Quantum free energy of a Mexican hat at T = 1

With ħ and Boltzmann's constant 1, H = (p_x² + p_y²)/2 + V on the whole plane, and V = −2x² − 2y² + (1/2)(x² + y²)². Bound F = −T ln Z, where Z = tr e^(−H/T).

Bounds are rounded outwards (lower ones down, upper ones up), and the gaps between them come from the printed numbers, unless stated otherwise.

Expanded, V = (1/2)x⁴ + x²y² + (1/2)y⁴ − 2x² − 2y².

Take a Gaussian state centred at 0 with covariances [5/7, 0; 0, 5/7] in position and [6/5, 0; 0, 6/5] in momentum. By Wick, ⟨x⁴⟩ = 75/49, ⟨x²y²⟩ = 25/49, ⟨y⁴⟩ = 75/49, ⟨x²⟩ = 5/7 and ⟨y²⟩ = 5/7, so ⟨H⟩ = 6/5 + 75/98 + 25/49 + 75/98 − 10/7 − 10/7 = 94/245. The covariances' product has eigenvalues (n + ½)² = 6/7, 6/7, and those Bose occupations give the entropy S = Σ[(n + 1)ln(n + 1) − n ln n] ≈ 1.7387. Any state has ⟨H⟩ − TS ≥ F (Gibbs–Bogoliubov), so F ≤ −1.3550.

Oscillator states |n,m⟩ of frequencies 5/4 and 5/4 have ⟨H⟩ = (12/25)n² + (16/25)nm + (12/25)m² − (7/40)n − (7/40)m − 67/200, whose lowest values are −0.335, −0.030, −0.030, 0.915, 1.235, 1.235. By Peierls's inequality their Boltzmann factors sum to at most Z, so all those with n, m ≤ 17 together give F ≤ −1.5342.

From below, V = (2/5)x² + (2/5)y² − 72/25 + P with P = (1/2)(x² + y² − 12/5)² ≥ 0. Dropping P lowers every level, and leaves a harmonic well with floor −72/25 and ω² = 4/5, 4/5. The floor plus Σ T ln(2 sinh(ω/2T)), about −2.8800 − 0.0785 − 0.0785, gives F ≥ −3.0370.

Golden–Thompson, tr e^(A+B) ≤ tr e^A e^B, puts F above its classical value: Z ≤ (T/2π) ∫e^(−V/T). The first factor is 0.159155, and interval arithmetic puts the integral at most 56.87, so F ≥ −2.2029.

Jensen's inequality for paths about their centroid (Feynman–Hibbs) smears V with variance 1/(12T) = 1/12 into (1/2)x⁴ + x²y² + (1/2)y⁴ − (5/3)x² − (5/3)y² − 11/36. The same formula then bounds Z from below, with an integral of at least 40.8164, so F ≤ −1.8712.

Another split, picked for its gap in a larger basis, is V = 4x² + 4y² − 18 + P with P = (1/2)(x² + y² − 6)². Now keep P, and let Π project on the harmonic well's states of few quanta. The levels of ΠHΠ bound F from above. Replacing P by the smaller PΠ(ΠPΠ)⁻¹ΠP (Bazley–Fox) bounds it from below, and changes only finitely many harmonic levels, so the rest sum exactly. Gaps are relative to the estimated mean energy above V's minimum, Δ ≈ 1.95.
quanta | states | F ≥ | F ≤ | gap/Δ | time
1 | 3 | −10.743 | 0.263 | 564% | <0.01 s
2 | 6 | −8.307 | −0.556 | 397% | <0.01 s
4 | 15 | −3.795 | −1.465 | 119% | <0.01 s
6 | 28 | −1.990 | −1.829 | 8.3% | <0.01 s
8 | 45 | −1.8987 | −1.8943 | 0.23% | <0.01 s
12 | 91 | −1.897257 | −1.897167 | 0.0046% | 0.02 s
16 | 153 | −1.8972416 | −1.8972401 | 7.7×10⁻⁵% | 0.05 s
22 | 276 | −1.8972414 | −1.8972413 | 5.1×10⁻⁶% | 0.2 s
With 28 states the first levels lie in [−0.841, −0.831], [−0.36, −0.20], [−0.36, −0.20], [0.66, 0.73], [0.66, 0.73], [1.47, 1.71]. With the first split, 45 states would leave an unrounded gap of 5.8% of Δ. That split's harmonic bound beats the first row's lower bound.

These are the bounds on F over a range of temperatures, with each simple method's parameters chosen anew.
T | harmonic: F ≥ | classical: F ≥ | 276 states | Gaussian: F ≤ | Peierls: F ≤ | Hibbs: F ≤
2 | −5.698 | −4.368 | [−4.172, −4.171] | −3.470 | −3.744 | −4.166
1 | −3.037 | −2.203 | [−1.898, −1.897] | −1.355 | −1.534 | −1.871
1/2 | −2.103 | −1.592 | [−1.123, −1.122] | −0.706 | −0.787 | −1.022
1/4 | −1.823 | −1.537 | [−0.888, −0.887] | −0.557 | −0.565 | −0.623